Stark shift of iodoalumane at 5 kV/cm

Treat iodoalumane (SMILES [AlH2][I]) as a rigid rotor with principal axes a, b and c, ignoring nuclear spin. Its calculated dipole (B3LYP/def2-TZVPPD) is 1.05 D along the a axis. With no angular momentum about the field, a state is a function of the field's direction n = (x, y, z) in the frame (a, b, c). In GHz, with its rounded rotational constants, a coupling of 0.5034 per D·kV/cm and L = −i n×∇ on the unit sphere,

H = 130.3 L_x² + 3.301 L_y² + 3.219 L_z² − 2.64x.

Bound its lowest eigenvalue E, and how well 5 kV/cm orients the dipole. All claims are about this model, not about experiment.

Bounds, including derived ones and any figure marked "at least", are rounded outwards (lower ones down, upper ones up). Gaps and percentages come from the printed bounds.

The field term alone gives E ≥ −2.64. To use the kinetic energy, take Barta's bound E ≥ min Hψ/ψ with ψ = exp(k·n). The linear part of this local energy is (6.52k_x − 2.64)x, when k_y = k_z = 0, and the rest is −130.3(n×k)_x² − 3.301(n×k)_y² − 3.219(n×k)_z². Cancelling the linear part, with k ≈ (0.405, 0, 0), proves E ≥ −0.542. The better choice k = (0.36, 0, 0) has

Hψ/ψ ≈ −0.2928x − 0.4172y² − 0.4278z².

Add 0.428(x² + y² + z² − 1), which is zero, and complete the squares:

0.428(x − 0.3421)² + 0.01082y² + 0.0001904z² − 0.4781.

Done in exact fractions, this gives E ≥ −0.479.

From above, k = (0.39, 0, 0) has |⟨n⟩| = coth 2|k| − 1/(2|k|) = 0.2500304, with |k| = 0.3900000, and energy (0.2500304/0.3900000)(3.26·0.39² − 2.64·0.39). Hence E ≤ −0.34219.

For a convergent ladder, keep the spherical harmonics up to J, and within the rest replace the field term by its minimum, −2.64. That lowers H and leaves only shell J + 1 coupled; higher shells lie above 3.219(J + 2)(J + 3) − 2.64. At J = 0 the coupled levels solve E = −2.64²/[3(3.880 − E)], the rest of shell 1 lies at 130.879 and 130.961, and the bound is the least of all these.

J | lower | Ritz (upper) | gap/|E| | time
0 | −0.53 | 0 | 154% | 4 ms
1 | −0.3439 | −0.3387 | 1.5% | 4 ms
2 | −0.343183 | −0.343171 | 0.0035% | 5 ms
3 | −0.34318190 | −0.34318188 | 5.8×10⁻⁶% | 6 ms

So the exponentials miss E by 40% from below and 0.29% from above, and the ladder passes them at J = 1 and J = 2. Second-order perturbation theory, −(2.64²/6.52)/3 = −0.3563, is too low by at least 0.013. Harmonic libration about the field, with quanta 4.123 and 4.175, gives half their sum less 2.64, or 1.509, too high by at least 1.8.

E is concave in the field, and its slope against the relative field is −2.64⟨cos⟩, for the angle between dipole and field. At 4.95 and 5.05 kV/cm it is at least −0.33659 and −0.349832, against at most −0.343181 midway. So (−0.33659 + 0.343181)/0.01 ≤ 2.64⟨cos⟩ ≤ (−0.343181 + 0.349832)/0.01, and for iodoalumane ⟨cos⟩ lies in [0.2496, 0.2520]. The next eigenvalue of this H, 6.52 above E without a field, lies in [6.720319, 6.720320] by the last row's matrices, which is 7.06350 to 7.06351 above it.

Gaps and ratios use the printed bounds unless stated. Intermediate decimals and uncertified values are each rounded from full precision. The comparisons with E use the table's best bounds, which are tighter than the worked exponentials'.